Free energy of the lattice gas on the close-packed triangular bilayer with two types of bond

The infinite close-packed triangular bilayer has sites A and B in each cell (x,y). With a bare letter meaning cell 0, the bonds of type 1 are the translates of A–A(1,0), A–A(0,1), A–A(1,−1), A–B, A–B(−1,0), B–B(1,0), B–B(0,1) and B–B(1,−1); those of type 2 are the translates of A–B(0,−1). Each site holds n = 0 or 1 particles. The Boltzmann weight has a factor (7/8)^(nᵢnⱼ) for each bond of type 1, 10^(nᵢnⱼ) for each bond of type 2 and (1/3)^nᵢ for each site. Z sums these weights on a box of N sites with free boundaries. Bound p = lim (ln Z)/N, which is −βf per site.

Bounds are rounded outwards (lower ones down, upper ones up). Gaps and percentages come from the printed numbers, unless stated otherwise.

Give the states 0, 1 independent probabilities (2/3, 1/3) on every site. By Gibbs–Bogoliubov, p is at least any state's entropy plus its mean log weight, here 0.6365 + (4/9) ln(7/8) + (1/18) ln 10 + (1/3) ln(1/3), so p ≥ 0.3388.

Order the sites by y, then x, then letter, and write the weight as a product of one factor W per site, which depends on that site and on a few earlier ones, its shield. Summing over the last site turns its W into a number R(shield), and so on backwards, so each site multiplies Z by between min R and max R. Moving a positive factor from some sites in one W to their translates in another leaves p unchanged, and can make R more even. Each site is numbered 0, and its shield 1, 2, … is the first k of its list, but always includes those before the semicolon, with which it interacts.
A: B(−1,0), A(−1,0), A(1,−1), B(0,−1), A(0,−1); B(1,−1), A(2,−1), B(2,−1), B(−2,0), A(3,−1), A(−2,0)
B: A, B(−1,0), B(1,−1), B(0,−1); B(2,−1), A(2,−1), A(1,−1), A(−1,0), B(−2,0), B(3,−1), A(3,−1)

With nothing moved, only the sites that interact with site 0 matter.
A: W = (7/8)^(n₀n₁ + n₀n₂ + n₀n₃ + n₀n₅) · 10^(n₀n₄) · (1/3)^n₀. The 32 sums run from R(11101) = 1 + 0.195 = 1.195 to R(00010) = 1 + 3.333 = 4.333.
B: W = (7/8)^(n₀n₁ + n₀n₂ + n₀n₃ + n₀n₄) · (1/3)^n₀, so R(0000) = 1 + 0.333 = 1.333, R(0001) = R(0010) = R(0100) = R(1000) = 1 + 0.292 = 1.292, R(0111) = R(1011) = R(1101) = R(1110) = 1 + 0.223 = 1.223, R(1111) = 1 + 0.195 = 1.195, and otherwise R = 1.255.
Hence, rounding outwards, 1.195 × 1.195 ≤ e^(2p) ≤ 4.334 × 1.334, and 0.178 ≤ p ≤ 0.878.

At k = 4, move factors from 4 of A to 0 of B; 1 of B to 0 of A; 3 of B to 0 of B; 3,4 of A to 0,1 of A; 1,4 of A to 0,3 of B and 4,5 of A to 0,1 of B.
A: W = (7/8)^(n₀n₁ + n₀n₂ + n₀n₃ + n₀n₅) · 10^(n₀n₄) · (1/3)^n₀ · (10/31)^n₄ · (9/10)^n₀ · (12/13)^(n₀n₁ − n₃n₄) · (7/6)^(n₁n₄) · (11/10)^(n₄n₅). The 32 sums run from R(01110) = 0.349 + 0.803 = 1.152 to R(00000) = 1 + 0.300 = 1.300.
B: W = (7/8)^(n₀n₁ + n₀n₂ + n₀n₃ + n₀n₄) · (1/3)^n₀ · (31/10)^n₀ · (10/9)^n₁ · (17/19)^(n₀ − n₃) · (6/7)^(n₀n₃) · (10/11)^(n₀n₁), so R(0000) = 1.925, R(0001) = R(0100) = 1.809, R(0010) = 1.893, R(0011) = R(0110) = 1.796, R(0101) = 1 + 0.708 = 1.708, R(0111) = 1.711, R(1000) = 1.111 + 0.817 = 1.928, R(1001) = R(1100) = 1.826, R(1010) = 1.927, R(1011) = R(1110) = 1.841, R(1101) = 1.737, R(1111) = 1.766.
Hence, rounding outwards, 1.152 × 1.707 ≤ e^(2p) ≤ 1.300 × 1.929, and 0.338 ≤ p ≤ 0.460.

Next, arbitrary moved factors are optimized for each side separately, the lower one by a local search. The upper bound is then the Markov entropy decomposition, which replaces the entropy per site by that of a site given its shield. Gaps are relative to Δ = p − 0.2981, the gain over uniformly random states, which is 0.113 at the midpoint of the best bounds.
k | shield states | p ≥ | p ≤ | gap/Δ | time
4 | 48 | 0.4065 | 0.4153 | 7.8% | 0.2 s
5 | 64 | 0.4069 | 0.4148 | 7.0% | 0.2 s
6 | 128 | 0.4102 | 0.4118 | 1.4% | 0.2 s
7 | 256 | 0.41065 | 0.41119 | 0.48% | 0.3 s
8 | 512 | 0.41075 | 0.41107 | 0.28% | 0.6 s
9 | 1,024 | 0.41083 | 0.41095 | 0.11% | 2 s
10 | 2,048 | 0.410861 | 0.410918 | 0.050% | 3 s
11 | 4,096 | 0.4108880 | 0.4108972 | 0.0081% | 30 s

Adding A(−2,0) for A and A(3,−1) for B at k = 11 divides the gap by 6.2, while adding B(2,−1) for B at k = 5 removes 10% of it. The Bethe approximation, 0.4098, lies 0.96% of Δ below the best lower bound. At k = 8, the upper bound is 0.878 with nothing moved, 0.4351 with one-site factors, 0.41134 with pairs, 0.41110 with triples and 0.41107 with four-site factors, as with all factors. Leaving one site that doesn't interact with site 0 out of a k = 8 shield raises the unrounded upper bound by these shares of Δ: for A, B(1,−1) 2.9%, A(2,−1) 0.14%, B(2,−1) 0.026%; for B, B(2,−1) 0.99%, A(2,−1) 0.26%, A(1,−1) 0.44%, A(−1,0) 0.10%.

The local distribution that attains the k = 11 upper bound has, uncertified, ⟨nᵢnⱼ⟩ = 0.129 on type 1, ⟨nᵢnⱼ⟩ = 0.260 on type 2 and ⟨nᵢ⟩ = 0.374, against 0.111, 0.111 and 0.333 in the product state. With the weight (1/3)^(nᵢ) changed to w^(nᵢ), w = 100/303 gives p ≤ 0.4071878 and w = 101/300 gives p ≤ 0.4146317. As p is convex in ln w, with slope ⟨nᵢ⟩, chords to p ≥ 0.4108880 prove 0.3718 ≤ ⟨nᵢ⟩ ≤ 0.3763, averaged over sites.